Bound states of a network with seven attractive vertices and two leads

The wires are AB, AH, CD, EH of length 1; DE of length 2; BC, EF, FG of length 3. Half-infinite leads start at E and G. A continuous ψ has the energy ∫ψ′² + Σαψ(vertex)², with α = −1 at A, B, C, D, F, G and H; α = 0 at E. Count the levels λ = −κ² below the continuum, and bound them.

Bounds on λ and κ are rounded outwards (lower ones down, upper ones up), and for the supersolution κ coth κℓ is rounded down and κ/sinh κℓ up. Percentages and factors come from the printed bounds, and are rounded up.

For given vertex values, named after the vertices, the least energy is approached with ψ linear on the wires and nearly constant on the leads:

A² + B²/3 + C²/3 + D²/2 + 11E²/6 − F²/3 − 2G²/3 + H² − 2AB − 2AH − 2BC/3 − 2CD − DE − 2EF/3 − 2EH − 2FG/3
= −(2/3)(G + F/2)² − (1/6)(F + 2E)² + (A − B − H)² − (2/3)(B + C/2 + 3H/2)² + (1/2)(C − 2D + H)² − (3/2)(D + E/3 − 2H/3)² + (8/3)(E − H/2)² + H².

With four negative squares, there are exactly four negative levels.

Cutting every wire at its midpoint lowers all levels, and forcing ψ = 0 at a vertex's neighbours raises the lowest. Either way, each attractive vertex is left at the centre of a star, whose κ solves one equation.

vertex | cut star | pinned star
A, H | κ[2 tanh(κ/2)] = 1, κ ≤ 1.044 | unbound: Σ1/ℓ = 2 ≥ 1
B, C | κ[tanh(κ/2) + tanh(3κ/2)] = 1, κ ≤ 0.816 | unbound: Σ1/ℓ = 4/3 ≥ 1
D | κ[tanh(κ/2) + tanh(κ)] = 1, κ ≤ 0.888 | unbound: Σ1/ℓ = 3/2 ≥ 1
F | κ[2 tanh(3κ/2)] = 1, κ ≤ 0.661 | κ[2 coth(3κ)] = 1, κ ≥ 0.429
G | κ[1 + tanh(3κ/2)] = 1, κ ≤ 0.587 | κ[1 + coth(3κ)] = 1, κ ≥ 0.47

So −1.09 ≤ λ₁ ≤ −0.220.

For given vertex values, the least energy plus κ²∫ψ² is a quadratic form. Its matrix Q has the diagonal α + κ×(leads) + Σκ coth κℓ and the off-diagonals −κ/sinh κℓ. At κ = 0.85, (κ coth κℓ, κ/sinh κℓ) is (1.229, 0.890) for ℓ = 1; (0.908, 0.322) for ℓ = 2; (0.860, 0.134) for ℓ = 3. Rounded down and applied to (51, 45, 24, 22, 11, 3, 1, 38), Q gives

A: 1.458×51 − 0.890×(45 + 38) = 0.488
B: 1.089×45 − 0.890×51 − 0.134×24 = 0.399
C: 1.089×24 − 0.134×45 − 0.890×22 = 0.526
D: 1.137×22 − 0.890×24 − 0.322×11 = 0.112
E: 3.847×11 − 0.322×22 − 0.134×3 − 0.890×38 = 1.011
F: 0.720×3 − 0.134×(11 + 1) = 0.552
G: 0.710×1 − 0.134×3 = 0.308
H: 1.458×38 − 0.890×(51 + 11) = 0.224

Such a positive vector with no negative row (a supersolution) makes Q positive semidefinite, so λ₁ ≥ −0.7225. In general Q has one negative pivot for each level below −κ². Take the pivots from A to H.

At κ = 0.842 they are 1.45, 0.532, 1.04, 0.368, 3.54, 0.700, 0.669, 0.0035, and at 0.841 the negative one is H's −0.0049, so −0.7090 ≤ λ₁ ≤ −0.7072.
At κ = 0.683 they are 1.30, 0.198, 0.695, −0.306, 3.77, 0.404, 0.310, 0.0017, and at 0.682 the negative ones are D's −0.31 and H's −0.021, so −0.4665 ≤ λ₂ ≤ −0.4651.
At κ = 0.582 they are 1.22, −0.0036, 13.0, 0.750, 2.80, 0.221, 0.0024, −5.42, and at 0.581 the negative ones are B's −0.0055, G's −0.0016 and H's −2.6, so −0.3388 ≤ λ₃ ≤ −0.3375.
At κ = 0.259 they are 1.04, −0.516, 0.597, −1.07, 2.44, −0.242, 0.034, 0.036, and at 0.258 the negative ones are B's −0.52, D's −1.1, F's −0.24 and H's −0.071, so −0.06709 ≤ λ₄ ≤ −0.06656.

Against those upper bounds, κ² of the deepest cut stars overstates the binding energies by at most 55%, a factor of 2.4, a factor of 2.4 and a factor of 11, and the supersolution, with κ set just above the numerical ground state's, overstates the first by at most 2.2%.

With R the inverse of the zero-energy form's matrix, changing one α by −1/Rᵥᵥ makes that form singular, and a level passes through zero.

vertex | α | Rᵥᵥ | the count becomes
A | −1 | −3/8 | 3 for α ≥ 5/3
B | −1 | 5/8 | 5 for α < −13/5
C | −1 | −1/2 | 3 for α ≥ 1
D | −1 | −3/8 | 3 for α ≥ 5/3
E | 0 | 5/8 | 5 for α < −8/5
F | −1 | −7/2 | 3 for α ≥ −5/7 ≈ −0.714
G | −1 | −19/8 | 3 for α ≥ −11/19 ≈ −0.579
H | −1 | 1 | 5 for α < −2